Concavity in a coupling for Rydberg atoms with blockade on the complete bipartite graph of 3 + 4 sites

The bonds ⟨ij⟩ are 1–4, 1–5, 1–6, 1–7, 2–4, 2–5, 2–6, 2–7, 3–4, 3–5, 3–6, 3–7. Each atom is 0 or 1 (excited, at energy δ), and bonded atoms are never both excited. Each allowed flip has amplitude −g. Bound the lowest eigenvalue E(δ) over the whole range given, and at its midpoint the ground-state mean O of dH/dδ, which is the number of excited sites.
  (a) g = 3; −6 ≤ δ ≤ −2
  (b) g = 1; −8 ≤ δ ≤ −4
  (c) g = 3; 1 ≤ δ ≤ 3

Bounds are rounded outwards (lower ones down, upper ones up). Percentages come from the rounded numbers as printed.

(a) No off-diagonal element is positive, so by Perron–Frobenius some ground state is nonnegative and has every symmetry. Up to the site permutations (4 5 6 7), (1 2), (1 3) and (4 5), the amplitudes (with their weights) are ψ₁ on 0000000 (1), ψ₂ on 1000000 (3), ψ₃ on 0001000 (4), ψ₄ on 1100000 (3), ψ₅ on 0001100 (6), ψ₆ on 1110000 (1), ψ₇ on 0001110 (4), ψ₈ on 0001111 (1). The weight w counts the configurations that share an amplitude. H is symmetric for the squared norm Σ wψ², and ⟨H⟩ = Σ wψ(Hψ)/Σ wψ². On the amplitudes, H acts as
  (Hψ)₁ = −9ψ₂ − 12ψ₃
  (Hψ)₂ = −3ψ₁ + δψ₂ − 6ψ₄
  (Hψ)₃ = −3ψ₁ + δψ₃ − 9ψ₅
  (Hψ)₄ = −6ψ₂ + 2δψ₄ − 3ψ₆
  (Hψ)₅ = −6ψ₃ + 2δψ₅ − 6ψ₇
  (Hψ)₆ = −9ψ₄ + 3δψ₆
  (Hψ)₇ = −9ψ₅ + 3δψ₇ − 3ψ₈
  (Hψ)₈ = −12ψ₇ + 4δψ₈

For any positive ψ, the lowest level is a weighted average of the entry-by-entry ratios Hψ/ψ, as the overlap of ψ with that nonnegative ground state shows. So the least ratio is a lower bound (Barta). Barta's bound at the two ends:
  at δ = −6, ψ = (2, 1, 4, 1, 9, 1, 21, 50) gives Hψ = (−57, −18, −111, −21, −258, −27, −609, −1452) and E ≥ −29.04
  at δ = −2, ψ = (16, 5, 18, 4, 24, 4, 33, 46) gives Hψ = (−261, −82, −300, −58, −402, −60, −552, −764) and E ≥ −67/4 = −16.75
A minimum of linear functions is concave, so in between E lies above the chord through these bounds: E ≥ −10.605 + 3.0725δ.

The trial state (1, 0, 2, 0, 4, 0, 8, 15) gives
  E ≤ [−24 − 312 − 1440 − 2592 − 1440 + (16 + 192 + 768 + 900)δ]/(1 + 16 + 96 + 256 + 225) = (−5808 + 1876δ)/594,
so −22.895 ≤ E(−4) ≤ −22.41. The midpoint's ground state is a trial state at both ends, so E(midpoint ± s) ≤ E(midpoint) ± sO. Thus (−16.75 + 22.41)/2 ≤ O ≤ (−22.41 + 29.04)/2, or 2.830 ≤ O ≤ 3.315. Numerically (uncertified) E(−4) ≈ −22.427 and O ≈ 3.104, so the range is 16% of |O|.

(b) Now
  (Hψ)₁ = −3ψ₂ − 4ψ₃
  (Hψ)₂ = −ψ₁ + δψ₂ − 2ψ₄
  (Hψ)₃ = −ψ₁ + δψ₃ − 3ψ₅
  (Hψ)₄ = −2ψ₂ + 2δψ₄ − ψ₆
  (Hψ)₅ = −2ψ₃ + 2δψ₅ − 2ψ₇
  (Hψ)₆ = −3ψ₄ + 3δψ₆
  (Hψ)₇ = −3ψ₅ + 3δψ₇ − ψ₈
  (Hψ)₈ = −4ψ₇ + 4δψ₈

Barta's bound at the two ends:
  at δ = −8, ψ = (1, 1, 1, 1, 1, 1, 6, 48) gives Hψ = (−7, −11, −12, −19, −30, −27, −195, −1560) and E ≥ −65/2 = −32.5
  at δ = −4, ψ = (1, 1, 1, 1, 3, 1, 12, 50) gives Hψ = (−7, −7, −14, −11, −50, −15, −203, −848) and E ≥ −16.96
The chord gives E ≥ −1.42 + 3.885δ.

The trial state (0, 0, 0, 0, 0, 0, 2, 13) gives
  E ≤ [−104 − 104 + (48 + 676)δ]/(16 + 169) = (−208 + 724δ)/185,
so −24.730 ≤ E(−6) ≤ −24.6. The ends then give (−16.96 + 24.6)/2 ≤ O ≤ (−24.6 + 32.5)/2, or 3.820 ≤ O ≤ 3.950. Numerically E(−6) ≈ −24.649 and O ≈ 3.897, so the range is 3.3% of |O|.

(c) Now
  (Hψ)₁ = −9ψ₂ − 12ψ₃
  (Hψ)₂ = −3ψ₁ + δψ₂ − 6ψ₄
  (Hψ)₃ = −3ψ₁ + δψ₃ − 9ψ₅
  (Hψ)₄ = −6ψ₂ + 2δψ₄ − 3ψ₆
  (Hψ)₅ = −6ψ₃ + 2δψ₅ − 6ψ₇
  (Hψ)₆ = −9ψ₄ + 3δψ₆
  (Hψ)₇ = −9ψ₅ + 3δψ₇ − 3ψ₈
  (Hψ)₈ = −12ψ₇ + 4δψ₈

Barta's bound at the two ends:
  at δ = 1, ψ = (33, 12, 20, 7, 15, 5, 12, 10) gives Hψ = (−348, −129, −214, −73, −162, −48, −129, −104) and E ≥ −54/5 = −10.8
  at δ = 3, ψ = (49, 17, 22, 8, 12, 5, 7, 5) gives Hψ = (−417, −144, −189, −69, −102, −27, −60, −24) and E ≥ −69/8 ≥ −8.63
The chord gives E ≥ −11.885 + 1.085δ.

The trial state (12, 4, 6, 2, 4, 1, 3, 2) gives
  E ≤ [−1296 − 576 − 1728 − 162 − 1296 − 18 − 504 − 72 + (48 + 144 + 24 + 192 + 3 + 108 + 16)δ]/(144 + 48 + 144 + 12 + 96 + 1 + 36 + 4) = (−5652 + 535δ)/485,
so −9.715 ≤ E(2) ≤ −9.44. The ends then give (−8.63 + 9.44) ≤ O ≤ (−9.44 + 10.8), or 0.810 ≤ O ≤ 1.360. Numerically E(2) ≈ −9.471 and O ≈ 1.071, so the range is 51% of |O|.